Zero-point energy of ¹³⁰Te³⁵Cl⁺ from local energies

The ³Σ⁻ state of ¹³⁰Te³⁵Cl⁺, not rotating and with electron spin ignored, is modelled in cm⁻¹ on the whole line by

H = −1.566 d²/dx² + V, V = 31520y² + 300y³ + 600y⁴, y = 1 − e⁻ˣ < 1.

Here x = 1.6(r − 2.243) for a bond length r in Å, and the reduced mass 27.552 u gives the kinetic coefficient K = 1.566. V was fitted to CCSD(T)/def2-TZVPP energies from 2.05 to 2.52 Å (rms error 3 cm⁻¹ about its unrounded minimum) and made to keep a single well outside that range; the rounded numbers define H.

Enclose the lowest eigenvalue E₀, and test the spectroscopic formulas for ¹³⁰Te³⁵Cl⁺ against it. All claims are about this model, not about experiment.

Bounds, including any figure marked "at least", are rounded outwards (lower ones down, upper ones up). Slacks and percentages come from the printed numbers.

Expanding, V = 31520(x² − 0.9905x³ + 0.5881x⁴ + …). Perturbation theory then gives levels Y₀₀ + ωₑ(v + ½) − ωₑxₑ(v + ½)², with ωₑ = 2√(1.566·31520) = 444.3436508, ωₑxₑ = 1.4991943 and Dunham's constant Y₀₀ = 0.0092845.

A Morse curve D(y − η)² has levels (2v + 1)√(KD)(1 − η) − K(v + ½)². With D = 31482 and η = 0, V minus that curve is about 38y² + 300y³ + 600y⁴, which is at least 0 (lowest at y = 0.000). So

E₀ ≥ √(1.566·31482) − 1.566/4 ≥ 221.64.

For A = d/dx + W(y), H = K A†A + U with U = V − KW² + K(1 − y)dW/dy, so E₀ ≥ min U. A linear W repeats the Morse comparison. A term wy² in W would cancel the 300y³ at w ≈ 0.675, and keeps U bounded below for |w| < √(600/1.566) = 19.6. Take

W = −0.49524 + 141.88y + 0.676y²,
U ≈ 221.8 + 0.00204y − 4.546y² − 0.3929y³ + 599.3y⁴.

U has minima 221.7913 at y = −0.061 and 221.7914 at y = 0.062, so E₀ ≥ 221.791. That removes 91% of the Morse bound's slack. It is still 0.015 under the best upper bound below, 221.8062566. In an uncertified grid solution the discarded K⟨A†A⟩ accounts for under 10⁻⁵ cm⁻¹, and the rest is the mean of U above the bound.

From above, take φ = exp(−141.5x − 142e⁻ˣ). Integrating by parts, 284⟨yⁿ⁺¹⟩ = (1 − n)⟨yⁿ⟩ + n⟨yⁿ⁻¹⟩, so ⟨y⟩ = 0.003521, ⟨y²⟩ = 0.00352112676, ⟨y³⟩ = 1.240×10⁻⁵ and ⟨y⁴⟩ = 3.7108×10⁻⁵. The kinetic energy is 1.566·141.5/2, and

E₀ ≤ ⟨H⟩ ≈ 110.794500 + 110.985915 + 0.003720 + 0.022265, at most 221.80640.

The local energy Hφ/φ ≈ 221.98 − 56.82y² + 300y³ + 600y⁴ has variance σ² = 0.11137. Also V ≥ 31500(y + 7×10⁻⁵)² − 1, which puts E₁ above 661.8. Temple's inequality, E₀ ≥ ⟨H⟩ − σ²/(E₁ − ⟨H⟩), then lowers ⟨H⟩ by 0.11137/(661.8 − 221.80640) ≈ 0.000253, to E₀ ≥ 221.80614.

Now multiply φ by a polynomial F(y). Any positive ψ gives Barta's bound E₀ ≥ min Hψ/ψ, which is the factorization with W = −ψ′/ψ; a linear program chooses F for it. Temple's bound uses the F of lowest energy (Ritz's). Each slack is the distance below 221.8062566, relative to the anharmonic shift |E₀ − ωₑ/2| = 0.366.

degree ≤ | Barta | slack | Temple | slack | Ritz (upper) | time
0 | 207.55 | 3900% | 221.80614 | 0.032% | 221.80640 | 200 ms
2 | 221.713 | 25% | 221.806231 | 0.0070% | 221.806270 | 400 ms
4 | 221.785 | 5.8% | 221.8062564 | 5.5×10⁻⁵% | 221.8062566 | 500 ms
6 | 221.80603 | 0.062% | 221.8062565 | 2.7×10⁻⁵% | 221.8062566 | 700 ms
8 | 221.8062490 | 0.0021% | 221.8062565 | 2.7×10⁻⁵% | 221.8062566 | 900 ms

Barta's certificate for degree ≤ 6 is F = 1 − 0.00469015y + 0.0557034y² − 0.18506y³ − 0.475y⁴ − 0.378y⁵. Its local energy dips to 221.806036 at y = −0.112, 221.806034 at y = −0.005 and 221.806036 at y = 0.096, while φ has an rms width of 0.059 in y. Sturm's theorem shows that neither F nor (H − 221.80603)(Fφ)/φ has a root with y ≤ 1.

Barta's bound passes Temple's for φ alone at degree 8. For ¹³⁰Te³⁵Cl⁺ the best enclosure is 221.8062565 ≤ E₀ ≤ 221.8062566 cm⁻¹. Hence ωₑ/2 = 222.172 is too high by at least 0.36, ωₑ/2 − ωₑxₑ/4 = 221.79703 is too low by at least 0.0092 and ωₑ/2 − ωₑxₑ/4 + Y₀₀ = 221.8063113 is too high by at least 5.4×10⁻⁵.

Gaps and ratios use the printed bounds unless stated. Intermediate decimals and uncertified values are each rounded from full precision. The final lower bound is the table's at degree 6, and the worked certificates are lower rungs.